# Aronszajn's intermediate Hamiltonians, which keep a few squares of a positive perturbation: 3 electrons in 4 orbitals of the radical CC1[B]C1

The radical C₃H₆B (SMILES CC1[B]C1, with its heavy atoms numbered from the left). Bond lengths in Å: C2–B 1.54. We keep 3 electrons in 4 localized ROHF/6-31G* orbitals of the doublet, and freeze the other 26. Filled in the mean field: 1 = σ(C2–B). Half filled: 2 = sp(B). Empty: 3 = p(B), 4 = σ*(C2–B). The exchange integrals (pq|pq) listed below are rounded up, to keep the repulsion positive.

H = Σ h_pq E_pq + ½ Σ (pq|rs) (E_pq E_rs − δ_qr E_ps), where E_pq = a†_p↑ a_q↑ + a†_p↓ a_q↓. It is defined by these rounded integrals, in units of 5 millihartree, with h_pq = h_qp and (pq|rs) = (qp|rs) = (rs|pq). Any others are zero.
h11 = −310, h22 = −212, h33 = −199, h44 = −143, h12 = −1, h13 = 1, h14 = 7, h24 = 14
(11|11) = 125, (11|22) = 72, (11|33) = 80, (11|44) = 110, (22|22) = 100, (22|33) = 86, (22|44) = 77, (33|33) = 98, (33|44) = 83, (44|44) = 108
(12|12) = 6, (13|13) = 6, (14|14) = 24, (23|23) = 11, (24|24) = 8, (34|34) = 6
(11|12) = −7, (11|14) = 5, (11|24) = −11, (22|12) = 8, (22|14) = −12, (22|24) = 7, (33|12) = 5, (33|14) = −14, (33|24) = 2, (44|12) = −5, (44|14) = 4, (44|24) = −6
(12|14) = −8, (12|24) = 1, (13|23) = 5, (13|34) = −5, (14|24) = −5, (23|34) = −3

Proved bounds are rounded outwards, and the gaps between them come from the printed numbers. Means, estimates and other approximate numbers below are rounded one at a time, so a list of them can miss its exact total in the last digit, and one that shows as zero may just be small.

Let E be the lowest energy of 3 electrons in a doublet. The plan is to write H = B + V, where B's spectrum is known and V is positive, and then to keep just enough of V. We use the whole space to decide what to keep. But the proof needs V's action on only a few states, so it also works when there are infinitely many, provided that B has only finitely many levels, and no continuum, below E. Write n1 = E_11, T12 = E_12 + E_21 and so on.

## A trial state

H is small enough to diagonalize numerically, so we use the ground state and its energy to choose a short trial state, allowing up to nine configurations and 30 determinants in all. For an upper bound, mix these configurations, where |2↑00⟩ means a†_1↑ a†_1↓ a†_2↑ acting on the vacuum, and so on:
φ1 = |2↑00⟩
φ2 = |0↑02⟩
φ3 = |020↑⟩
φ4 = |↑020⟩
φ5 = |0↑20⟩
φ6 = |↑002⟩
The determinant |2↑00⟩ has the energy −2·310 − 212 + 125 + 2·72 − 6 = −569. By the Slater–Condon rules, the lower triangle of ⟨φi|H + 569|φj⟩ is
φ1: 0
φ2: 24, 325
φ3: 8, −15, 248
φ4: −5, 0, 0, 113
φ5: 6, 6, 3, 4, 218
φ6: 5, −6, −1, 6, 0, 277
Take ψ = 200 φ1 − 15 φ2 − 7 φ3 + 9 φ4 − 5 φ5 − 4 φ6. Then ⟨ψ|H + 569|ψ⟩ = −103696 and ⟨ψ|ψ⟩ = 40396, so E ≤ −569 − 103696/40396 ≤ −571.56.

## Choosing the solvable part

Taking V to be the whole repulsion would leave a lowest energy of about −835, which is far too low. So put only the repulsion of the density's fluctuation into V. That is ½ Σ (pq|rs) δE_pq δE_rs, with each δE measured from its mean in φ1, and an exact Cholesky factorization shows that it is a sum of squares. What it leaves of H is
−444 − 68.5 n1 − 30.5 n2 − 13.5 n3 + 81 n4 − 7.5 T12 + T13 + 2.5 T14 + 4 T24
Squaring a_p ± a_q and its adjoint bounds each ±T_pq by n_p + n_q, by 4 − n_p − n_q, and so by 2. Use the first if φ1 has fewer than two electrons in p and q, the second if it has more, and otherwise 2. Putting those squares into V too leaves
B = −481 − 61 n1 − 27 n2 − 13.5 n3 + 77 n4

From here on, measure energies from −569, so that the upper bound from ψ is −2.56. With the occupations written in a row, the lowest of B's 20 doublet levels are
−61 for 2100, −47.5 for 2010, −27 for 1200, −13.5 for 1110 (two states), 0 for 1020, 20.5 for 0210, 34 for 0120
Each square that we keep will have rank one, so adding it to B can lift only one level past a given energy. So a tight bound needs a square for each level of B below E. If no level lies between E and the energy of ψ, that is five squares.

## Keeping one square

Since V = H − B is positive, the Cauchy–Schwarz inequality gives V ≥ V|ψ⟩⟨ψ|V/⟨ψ|V|ψ⟩. More generally, for several states u,
V ≥ Σ V|u_j⟩ (S⁻¹)_jk ⟨u_k|V, with S_jk = ⟨u_j|V|u_k⟩,
because the difference is (1 − R)† V (1 − R), for R = Σ |u_j⟩ (S⁻¹)_jk ⟨u_k|V. Call B plus the right-hand side H′. It acts on each u just as H does, so it is best to start with a good trial state.
For the normalized ψ, V has a mean of about 56.4, and Vψ has a length of about 60.7, with 92% of its weight on 2100 and 7.1% on 0102, leaving out any smaller parts.

The lowest levels of H′ are now about −47.50, −27.01 and −13.64. In its lowest state, the part of V that has been left out has a mean of about 76.50.

## The second square

Let w be the lowest state of H′, normalized, and V′ the part of V that is left out. Adding a state χ to the u raises the energy of w by ⟨χ|V′|w⟩²/⟨χ|V′|χ⟩, but the lowest level can't rise past the present second one. For each new square, we evaluate that formula for every configuration of up to six determinants that the u don't already span. The leading candidates are those in the top three, either by that formula or by their weight in w. Here are the leading candidates out of 20 configurations, with computed values.

|2↑00⟩: weight 0.000 in w, raises its energy by 0.00, new lowest level −47.50
|20↑0⟩: weight 1.000 in w, raises its energy by 76.50, new lowest level −27.01
|200↑⟩: weight 0.000 in w, raises its energy by 0.00, new lowest level −47.50
2|0↑↑↓⟩ − |0↑↓↑⟩ − |0↓↑↑⟩: weight 0.000 in w, raises its energy by 0.72, new lowest level −47.13
|00↑2⟩: weight 0.000 in w, raises its energy by 4.66, new lowest level −44.37

Take χ1 = |20↑0⟩. For the normalized χ1, V has a mean of about 76.5, and Vχ1 has a length of about 82.0, with 87% of its weight on 2010, 8.6% on 0012 and 1.9% on 0111, leaving out any smaller parts.

The lowest levels of H′ are now about −27.01, −14.62 and −13.52. In its lowest state, the part of V that has been left out has a mean of about 99.93.

## The third square

|2↑00⟩: weight 0.001 in w, raises its energy by 0.54, new lowest level −26.80
|↑200⟩: weight 0.999 in w, raises its energy by 99.93, new lowest level −14.62
2|↑↑↓0⟩ − |↑↓↑0⟩ − |↓↑↑0⟩: weight 0.000 in w, raises its energy by 0.00, new lowest level −27.01
|↑↓0↑⟩ − |↓↑0↑⟩: weight 0.000 in w, raises its energy by 4.45, new lowest level −24.59
|020↑⟩: weight 0.000 in w, raises its energy by 2.40, new lowest level −25.83

Take χ2 = |↑200⟩. For the normalized χ2, V has a mean of about 100.0, and Vχ2 has a length of about 105.1, with 91% of its weight on 1200, 4.4% on 1101 and 2.9% on 0201, leaving out any smaller parts.

The lowest levels of H′ are now about −14.62, −13.52 and −2.48. In its lowest state, the part of V that has been left out has a mean of about 86.74.

## The fourth square

|2↑00⟩: weight 0.011 in w, raises its energy by 0.00, new lowest level −14.62
|↑↓↑0⟩ − |↓↑↑0⟩: weight 0.542 in w, raises its energy by 47.14, new lowest level −14.07
2|↑↑↓0⟩ − |↑↓↑0⟩ − |↓↑↑0⟩: weight 0.394 in w, raises its energy by 35.22, new lowest level −14.23
2|0↑↑↓⟩ − |0↑↓↑⟩ − |0↓↑↑⟩: weight 0.000 in w, raises its energy by 3.64, new lowest level −13.53

Take χ3 = |↑↓↑0⟩ − |↓↑↑0⟩, which raises the energy of w the most, since we choose by that while the second level is below the upper bound. For the normalized χ3, V has a mean of about 97.0, and Vχ3 has a length of about 99.9, with 94% of its weight on 1110, 2.6% on 0111 and 1.8% on 0210, leaving out any smaller parts.

The lowest levels of H′ are now about −14.07, −2.51 and −0.45. In its lowest state, the part of V that has been left out has a mean of about 96.80.

## The fifth square

|2↑00⟩: weight 0.011 in w, raises its energy by 0.00, new lowest level −14.07
2|↑↑↓0⟩ − |↑↓↑0⟩ − |↓↑↑0⟩: weight 0.960 in w, raises its energy by 96.75, new lowest level −2.66
|02↑0⟩: weight 0.000 in w, raises its energy by 0.12, new lowest level −14.05
|0↑↓↑⟩ − |0↓↑↑⟩: weight 0.000 in w, raises its energy by 1.91, new lowest level −13.17
2|0↑↑↓⟩ − |0↑↓↑⟩ − |0↓↑↑⟩: weight 0.000 in w, raises its energy by 2.03, new lowest level −13.13

Take χ4 = 2|↑↑↓0⟩ − |↑↓↑0⟩ − |↓↑↑0⟩. For the normalized χ4, V has a mean of about 102.0, and Vχ4 has a length of about 105.7, with 93% of its weight on 1110 and 4.7% on 0111, leaving out any smaller parts.

The lowest levels of H′ are now about −2.66, −0.45 and 13.69. In its lowest state, the part of V that has been left out has a mean of about 0.49.
The lowest level is now within about 12% of the upper bound, which is our rule for stopping.

## Proving the bound

Completing squares in two different orders shows that the number of levels of H′ below L is the number of levels of B below L, less the number of negative eigenvalues of the Weinstein–Aronszajn matrix
W_jk = S_jk + ⟨u_j|V (B − L)⁻¹ V|u_k⟩.
Take L = −2.67, which has five levels of B below it. With the states as written, and not normalized, the lower triangle of W is about
ψ: −10202
χ1: −218, −57.3
χ2: −671, −3.86, −256
χ3: 1609, 109, 0.956, −1529
χ4: 5371, 151, 1.06, 275, −5124
Gaussian elimination in exact arithmetic, on the unrounded matrix, gives pivots of about −10202, −53, −209, −1131 and −159, of which five are negative. So H′ has no level below L, and E ≥ −569 − 2.67 = −571.67.

## Result

So −571.67 ≤ E ≤ −571.56 is proved for this Hamiltonian. The window is 0.11 wide (about 0.55 millihartree), against the 2.56 by which the upper bound lies below the mean-field determinant. Diagonalizing in floating point gives E ≈ −571.63, which isn't part of the proof.

# The same method for one C–H σ bond and one lone pair of propynal

Propynal (C₃H₂O, SMILES C#CC=O, with its heavy atoms numbered from the left). Bond lengths in Å: C3–H6 1.11. We keep 4 electrons in 5 localized RHF/6-31G* orbitals, and freeze the other 24. Filled in the mean field: 1 = σ(C3–H6), 2 = p(O). Empty: 3 = σ*(C3–H6), 4 = outer p(O), 5 = outer σ(C3–H6). Outer orbitals lie beyond the valence shells. The exchange integrals (pq|pq) listed below are rounded up, to keep the repulsion positive.

H = Σ h_pq E_pq + ½ Σ (pq|rs) (E_pq E_rs − δ_qr E_ps), where E_pq = a†_p↑ a_q↑ + a†_p↓ a_q↓. It is defined by these rounded integrals, in millihartree, with h_pq = h_qp and (pq|rs) = (qp|rs) = (rs|pq). Any others are zero.
h11 = −2061, h22 = −1886, h33 = −1168, h44 = −473, h55 = −587, h12 = −89, h13 = −124, h14 = 31, h15 = 176, h23 = 14, h24 = 219, h25 = −68, h34 = 5, h35 = 115, h45 = −92
(11|11) = 706, (11|22) = 310, (11|33) = 640, (11|44) = 296, (11|55) = 523, (22|22) = 754, (22|33) = 330, (22|44) = 617, (22|55) = 257, (33|33) = 631, (33|44) = 308, (33|55) = 497, (44|44) = 549, (44|55) = 247, (55|55) = 475
(12|12) = 6, (13|13) = 157, (14|14) = 8, (15|15) = 92, (23|23) = 23, (24|24) = 135, (25|25) = 6, (34|34) = 16, (35|35) = 62, (45|45) = 9
(11|12) = −15, (11|13) = 17, (11|14) = −35, (11|15) = −152, (11|23) = 41, (11|24) = −16, (11|25) = 28, (11|34) = −39, (11|35) = 77, (11|45) = 35, (22|12) = 21, (22|13) = 52, (22|15) = −12, (22|23) = −76, (22|24) = −185, (22|25) = 21, (22|34) = 52, (22|35) = 20, (22|45) = −27, (33|12) = −12, (33|13) = 1, (33|14) = −28, (33|15) = −126, (33|23) = 38, (33|24) = −28, (33|25) = 26, (33|34) = −34, (33|35) = 76, (33|45) = 26, (44|12) = 16, (44|13) = 47, (44|15) = −13, (44|23) = −57, (44|24) = −127, (44|25) = 15, (44|34) = 37, (44|35) = 16, (44|45) = −22, (55|12) = −18, (55|13) = −68, (55|14) = −13, (55|15) = −101, (55|23) = 32, (55|24) = −9, (55|25) = 18, (55|34) = −21, (55|35) = 65, (55|45) = 22
(12|13) = 20, (12|14) = 1, (12|15) = 10, (12|23) = −3, (12|24) = −3, (12|25) = 1, (12|34) = 2, (12|35) = −6, (12|45) = −1, (13|14) = −18, (13|15) = 24, (13|23) = −10, (13|24) = −10, (13|34) = −8, (13|35) = −41, (13|45) = 4, (14|15) = 13, (14|23) = −2, (14|24) = 2, (14|25) = −1, (14|34) = 6, (14|45) = −2, (15|23) = −13, (15|24) = 1, (15|25) = −12, (15|34) = 13, (15|35) = −55, (15|45) = −8, (23|24) = 36, (23|25) = 1, (23|34) = −14, (23|35) = 9, (23|45) = 8, (24|25) = −12, (24|34) = −30, (24|45) = 10, (25|34) = 1, (25|35) = 10, (25|45) = 2, (34|35) = −1, (34|45) = −7

Let E be the lowest energy of 4 electrons in a singlet.

## A trial state

H is small enough to diagonalize numerically, so we use the ground state and its energy to choose a short trial state, allowing up to nine configurations and 30 determinants in all. For an upper bound, mix these configurations, where |20↑↓0⟩ means a†_1↑ a†_1↓ a†_3↑ a†_4↓ acting on the vacuum, and so on:
φ1 = |22000⟩
φ2 = |02200⟩
φ3 = |20020⟩
φ4 = |02002⟩
φ5 = |20↑↓0⟩ − |20↓↑0⟩
φ6 = |02↑↓0⟩ − |02↓↑0⟩
φ7 = |↑↓200⟩ − |↓↑200⟩
φ8 = |20200⟩
φ9 = |↑↑↓0↓⟩ − |↑↓↑0↓⟩ − |↓↑↓0↑⟩ + |↓↓↑0↑⟩
The determinant |22000⟩ has the energy −2·2061 − 2·1886 + 706 + 754 + 4·310 − 2·6 = −5206. By the Slater–Condon rules, the lower triangle of ⟨φi|H + 5206|φj⟩ is
φ1: 0
φ2: 157, 1757
φ3: 135, 0, 2561
φ4: 92, 62, 0, 2505
φ5: 72, 0, −36, 0, 4360
φ6: −36, 78, 0, 0, 12, 5214
φ7: 20, −164, 0, 0, 28, 12, 3260
φ8: 23, 6, 16, 0, −178, 0, −236, 2331
φ9: −52, 12, 0, −40, 6, 4, −620, −40, 8242
Take ψ = 200 φ1 − 18 φ2 − 10 φ3 − 7 φ4 − 3 φ5 + 2 φ6 − 2 φ7 − 2 φ8 + φ9. Then ⟨ψ|H + 5206|ψ⟩ = −1063653 and ⟨ψ|ψ⟩ = 40515, so E ≤ −5206 − 1063653/40515 ≤ −5232.2.

## Choosing the solvable part

Taking V to be the whole repulsion would leave a lowest energy of about −8052, which is far too low. So put only the repulsion of the density's fluctuation into V. That is ½ Σ (pq|rs) δE_pq δE_rs, with each δE measured from its mean in φ1, and an exact Cholesky factorization shows that it is a sum of squares. What it leaves of H is
−4160 − 513.5 n1 − 220 n2 + 327.5 n3 + 994.5 n4 + 651 n5 − 70 T12 + 31 T13 − 12 T14 − 4.5 T15 − 37 T23 − 21.5 T24 − 4 T25 + 20.5 T34 + 229.5 T35 − 76 T45
Squaring a_p ± a_q and its adjoint bounds each ±T_pq by n_p + n_q, by 4 − n_p − n_q, and so by 2. Use the first if φ1 has fewer than two electrons in p and q, the second if it has more, and otherwise 2. Putting those squares into V too leaves
B = −4660 − 443.5 n1 − 150 n2 + 77.5 n3 + 898 n4 + 345.5 n5

From here on, measure energies from −5206, so that the upper bound from ψ is −26.2. With the occupations written in a row, the lowest of B's 50 singlet levels are
−641 for 22000, −413.5 for 21100, −186 for 20200, −145.5 for 21001, −120 for 12100, 82 for 20101, 107.5 for 11200, 148 for 12001
Each square that we keep will have rank one, so adding it to B can lift only one level past a given energy. So a tight bound needs a square for each level of B below E. If no level lies between E and the energy of ψ, that is five squares.

## Keeping one square

For the normalized ψ, V has a mean of about 598, and Vψ has a length of about 620, with 97% of its weight on 22000 and 1.6% on 20020, leaving out any smaller parts.

The lowest levels of H′ are now about −413.5, −186.0 and −145.5. In its lowest state, the part of V that has been left out has a mean of about 1239.5.

## The second square

Here are the leading candidates out of 50 configurations, with computed values.

|22000⟩: weight 0.000 in w, raises its energy by 0.3, new lowest level −413.4
|2↑↓00⟩ − |2↓↑00⟩: weight 1.000 in w, raises its energy by 1239.5, new lowest level −192.4
|2↑00↓⟩ − |2↓00↑⟩: weight 0.000 in w, raises its energy by 54.7, new lowest level −404.5
|20↑↓0⟩ − |20↓↑0⟩: weight 0.000 in w, raises its energy by 13.5, new lowest level −408.3
|20020⟩: weight 0.000 in w, raises its energy by 1.6, new lowest level −412.5

Take χ1 = |2↑↓00⟩ − |2↓↑00⟩. For the normalized χ1, V has a mean of about 1240, and Vχ1 has a length of about 1305, with 90% of its weight on 21100, 4.2% on 21001 and 1.5% on 20200, leaving out any smaller parts.

The lowest levels of H′ are now about −192.4, −158.4 and −121.0. In its lowest state, the part of V that has been left out has a mean of about 2309.9.

## The third square

|2↑00↓⟩ − |2↓00↑⟩: weight 0.046 in w, raises its energy by 48.4, new lowest level −191.1
|20200⟩: weight 0.906 in w, raises its energy by 2250.9, new lowest level −161.1
|20↑0↓⟩ − |20↓0↑⟩: weight 0.000 in w, raises its energy by 81.3, new lowest level −185.0
|↑2↓00⟩ − |↓2↑00⟩: weight 0.002 in w, raises its energy by 1.2, new lowest level −192.4

Take χ2 = |20200⟩. For the normalized χ2, V has a mean of about 2517, and Vχ2 has a length of about 2590, with 94% of its weight on 20200 and 3.1% on 20101, leaving out any smaller parts.

The lowest levels of H′ are now about −161.1, −121.0 and −28.3. In its lowest state, the part of V that has been left out has a mean of about 1139.0.

## The fourth square

|2↑00↓⟩ − |2↓00↑⟩: weight 0.914 in w, raises its energy by 1126.6, new lowest level −121.8
|200↑↓⟩ − |200↓↑⟩: weight 0.000 in w, raises its energy by 18.7, new lowest level −154.0
|↑2↓00⟩ − |↓2↑00⟩: weight 0.010 in w, raises its energy by 9.5, new lowest level −160.7
|↑↓200⟩ − |↓↑200⟩: weight 0.000 in w, raises its energy by 1.9, new lowest level −160.8
|0↑20↓⟩ − |0↓20↑⟩: weight 0.000 in w, raises its energy by 11.7, new lowest level −157.1

Take χ3 = |2↑00↓⟩ − |2↓00↑⟩. For the normalized χ3, V has a mean of about 1294, and Vχ3 has a length of about 1364, with 90% of its weight on 21001, 3.8% on 21100 and 1.7% on 20011, leaving out any smaller parts.

The lowest levels of H′ are now about −121.8, −28.3 and 67.8. In its lowest state, the part of V that has been left out has a mean of about 1110.0.

## The fifth square

|22000⟩: weight 0.002 in w, raises its energy by 1.2, new lowest level −121.4
|20↑↓0⟩ − |20↓↑0⟩: weight 0.000 in w, raises its energy by 0.0, new lowest level −121.8
|↑2↓00⟩ − |↓2↑00⟩: weight 0.990 in w, raises its energy by 1109.8, new lowest level −28.6
|↑200↓⟩ − |↓200↑⟩: weight 0.000 in w, raises its energy by 56.9, new lowest level −111.2
|↑0↓20⟩ − |↓0↑20⟩: weight 0.000 in w, raises its energy by 11.4, new lowest level −115.4

Take χ4 = |↑2↓00⟩ − |↓2↑00⟩. For the normalized χ4, V has a mean of about 1127, and Vχ4 has a length of about 1171, with 93% of its weight on 12100 and 4.7% on 12001, leaving out any smaller parts.

The lowest levels of H′ are now about −28.6, 67.7 and 104.7. In its lowest state, the part of V that has been left out has a mean of about 4.6.
The lowest level is now within about 12% of the upper bound, which is our rule for stopping.

## Proving the bound

Take L = −28.6, which has five levels of B below it. With the states as written, and not normalized, the lower triangle of W is about
ψ: −16689
χ1: 2392, −6919
χ2: −10637, −4221, −35569
χ3: 7344, −7039, −18.8, −25780
χ4: −13987, −2259, −251, −124, −24782
Gaussian elimination in exact arithmetic, on the unrounded matrix, gives pivots of about −16689, −6577, −23770, −17086 and −3574, of which five are negative. So H′ has no level below L, and E ≥ −5206 − 28.6 = −5234.6.

## Result

So −5234.6 ≤ E ≤ −5232.2 is proved for this Hamiltonian. The window is 2.4 millihartree wide, against the 26.2 by which the upper bound lies below the mean-field determinant. Diagonalizing in floating point gives E ≈ −5233.2, which isn't part of the proof.